One electron on the bare nuclei of C₃H₇NO (SMILES CNC1CO1)

The 12 nuclei of C₃H₇NO are fixed by this idealized Z-matrix, in bohr and degrees:
C1
N2 C1 2.75
C3 N2 2.75 C1 112
C4 C3 2.85 N2 120 C1 −160
O5 C4 2.7 C3 58 N2 100
H6 C1 2.05 N2 111 C3 60
H7 C1 2.05 N2 110 C3 180
H8 C1 2.05 N2 111 C3 −60
H9 N2 1.95 C1 108 H6 −60
H10 C3 2.05 N2 117 C1 50
H11 C4 2.05 C3 118 O5 105
H12 C4 2.05 C3 119 O5 −105
One nonrelativistic electron in ℝ³ has H = −½Δ − Σ Zᵢ/rᵢ in atomic units. We enclose the deepest levels of this ion, C₃H₇NO³⁹⁺.

Bounds are rounded outwards (lower ones down, upper ones up). Percentages come from the printed numbers.

Near a nucleus Z, the other 11 attract by Φ + U₁ + U₂ + …, where the multipole Uₗ has the angular mean square (Mₗrˡ)²/(2l+1), so M₁ is the field. Its 1s level should be near e = −Z²/2 − Φ. Distances are shown rounded, but all sums use them unrounded.
C1: Φ = 7/2.75 + 6/4.56 + 6/7.18 + 8/6.08 + 3×1/2.05 + 1/3.83 + 1/5.10 + 1/8.77 + 1/7.88 ≈ 8.173, so e ≈ −26.173. The fields, 0.93 from N2, 0.29 from C3, 0.24 from H6, 0.24 from H7 and 7 more, combine to M₁ = 1.34; M₂ = 0.312 and M₃ = 0.226.
N2: Φ = 2×6/2.75 + 6/4.85 + 8/4.54 + 2×1/3.98 + 1/3.95 + 1/1.95 + 1/4.11 + 1/6.61 + 1/5.26 ≈ 9.217, so e ≈ −33.717. The fields, 0.79 from C1, 0.79 from C3, 0.39 from O5, 0.26 from H9 and 7 more, combine to M₁ = 1.25; M₂ = 0.376 and M₃ = 0.229.
C3: Φ = 6/4.56 + 7/2.75 + 6/2.85 + 8/2.69 + 2×1/5.07 + 1/6.33 + 1/3.85 + 1/2.05 + 1/4.22 + 1/4.24 ≈ 10.709, so e ≈ −28.709. The fields, 1.1 from O5, 0.93 from N2, 0.74 from C4, 0.29 from C1 and 7 more, combine to M₁ = 1.24; M₂ = 0.491 and M₃ = 0.290.
C4: Φ = 6/7.18 + 7/4.85 + 6/2.85 + 8/2.7 + 1/7.53 + 1/8.74 + 1/7.89 + 1/5.07 + 1/4.18 + 2×1/2.05 ≈ 9.134, so e ≈ −27.134. The fields, 1.1 from O5, 0.74 from C3, 0.30 from N2, 0.24 from H11 and 7 more, combine to M₁ = 1.79; M₂ = 0.452 and M₃ = 0.228.
O5: Φ = 6/6.08 + 7/4.54 + 6/2.69 + 6/2.7 + 1/5.73 + 1/7.79 + 1/7.01 + 1/4.58 + 1/4.11 + 1/4.05 + 1/4.06 ≈ 8.378, so e ≈ −40.378. The fields, 0.83 from C3, 0.82 from C4, 0.34 from N2, 0.16 from C1 and 7 more, combine to M₁ = 1.87; M₂ = 0.404 and M₃ = 0.120.

Cutting space into disjoint balls and their exterior, with Neumann conditions, lowers every level. For a nucleus alone in a ball of radius d, the slopes of hydrogen's regular s and p solutions at Zd give floors, in units of Z²: O (d = 0.7) has its first two levels above −0.503×64 and −0.181×64; N (d = 0.8) has its first two levels above −0.503×49 and −0.181×49; C (d = 0.9) has its first two levels above −0.504×36 and −0.183×36; H (d = 0.6) has no level under −2.557. In C3's ball the others attract by at most Σ Z/(distance − 0.9) ≈ 6/3.66 + 7/1.85 + 6/1.95 + 8/1.79 + 2×1/4.17 + 1/5.43 + 1/2.95 + 1/1.15 + 1/3.32 + 1/3.34, which rounds up to 15.5. The exterior's potential is harmonic, so it is lowest on some ball's surface. For each ball, here are that attraction, the floors under its first two levels, and the floor under the potential on its surface.
ball | others | first | second | surface
C1 | 11.4 | −29.6 | −18.0 | −18.1
N2 | 12.3 | −37.0 | −21.2 | −21.1
C3 | 15.5 | −33.7 | −22.1 | −22.2
C4 | 13.0 | −31.2 | −19.6 | −19.7
O5 | 10.6 | −42.8 | −22.2 | −22.1
H9 (the worst H) | 13.6 | −16.2 | – | −15.3
So at most 5 levels lie under ρ = −22.2, set by C3's surface, and the ground energy is at least −42.8, against −800 for the united atom.

With that count, Temple's lower bound lies about σ²/(−22.2 − e) under the energy of a trial function with variance σ². A plain 1s has σ² ≈ M₁²/Z² + 9M₂²/2Z⁴ + 45M₃²/Z⁶. The factor 1 + Σ Uₗ(1/(lZ²) + r/((l+1)Z)), over l ≤ L, cancels those multipoles and gains about 9M₁²/4Z⁴ + 15M₂²/2Z⁶ + 525M₃²/8Z⁸.
C1: σ² ≈ 1.34²/36 + 0.312²/288 + 0.226²/1037 ≈ 0.050, and with every remainder bounded it is at most 0.051, costing 0.051/3.97 = 0.013. Polarizing gains 0.0031 + 1.6×10⁻⁵ + 2.0×10⁻⁶, and leaves σ² ≤ 0.00074, 0.00018, 0.00011 for L = 1, 2, 3.
N2: σ² ≈ 1.25²/49 + 0.376²/534 + 0.229²/2614 ≈ 0.032, and with every remainder bounded it is at most 0.033, costing 0.033/11.5 = 0.0029. Polarizing gains 0.0015 + 9.0×10⁻⁶ + 6.0×10⁻⁷, and leaves σ² ≤ 0.00031, 4.4×10⁻⁵, 2.0×10⁻⁵ for L = 1, 2, 3.
C3: σ² ≈ 1.24²/36 + 0.491²/288 + 0.290²/1037 ≈ 0.044, and with every remainder bounded it is at most 0.044, costing 0.044/6.51 = 0.0068. Polarizing gains 0.0027 + 3.9×10⁻⁵ + 3.3×10⁻⁶, and leaves σ² ≤ 0.0011, 0.00019, 7.4×10⁻⁵ for L = 1, 2, 3.
C4: σ² ≈ 1.79²/36 + 0.452²/288 + 0.228²/1037 ≈ 0.090, and with every remainder bounded it is at most 0.091, costing 0.091/4.93 = 0.018. Polarizing gains 0.0056 + 3.3×10⁻⁵ + 2.0×10⁻⁶, and leaves σ² ≤ 0.0017, 0.00036, 0.00030 for L = 1, 2, 3.
O5: σ² ≈ 1.87²/64 + 0.404²/910 + 0.120²/5825 ≈ 0.055, and with every remainder bounded it is at most 0.055, costing 0.055/18.2 = 0.0030. Polarizing gains 0.0019 + 4.7×10⁻⁶ + 5.6×10⁻⁸, and leaves σ² ≤ 0.00029, 3.2×10⁻⁵, 2.8×10⁻⁵ for L = 1, 2, 3.

Lehmann's method treats the 5 functions together: if (H−λ)(H−ρ) is negative on the span of m of them, m levels lie between λ and ρ. Terms between sites are bounded by Cauchy–Schwarz. This and Ritz's upper bounds take 0.8 s of interval arithmetic. The table has each level's enclosure without polarization, its widths before rounding as L grows, and the best enclosure.
level | near | L=0 | widths at L=1, 2, 3 | best | width/Φ
1 | O5 | [−40.3812, −40.3781] | 2×10⁻⁵, 2×10⁻⁶, 1×10⁻⁶ | [−40.380106, −40.380103] | 4×10⁻⁵%
2 | N2 | [−33.7194, −33.7165] | 3×10⁻⁵, 4×10⁻⁶, 1×10⁻⁶ | [−33.718022, −33.718019] | 3×10⁻⁵%
3 | C3 | [−28.7157, −28.7089] | 0.0002, 3×10⁻⁵, 1×10⁻⁵ | [−28.71165, −28.71162] | 0.0003%
4 | C4 | [−27.152, −27.133] | 0.0003, 7×10⁻⁵, 5×10⁻⁵ | [−27.13921, −27.13914] | 0.0008%
5 | C1 | [−26.187, −26.173] | 0.0002, 4×10⁻⁵, 3×10⁻⁵ | [−26.17651, −26.17648] | 0.0004%

The C levels spread over at least 2.53, from C3 up to C1. To more digits C4's e is in [−27.1335228, −27.1335227], so level 4 lies between 0.00561 and 0.00569 below it. The balls' −42.8 was 6.0% too low.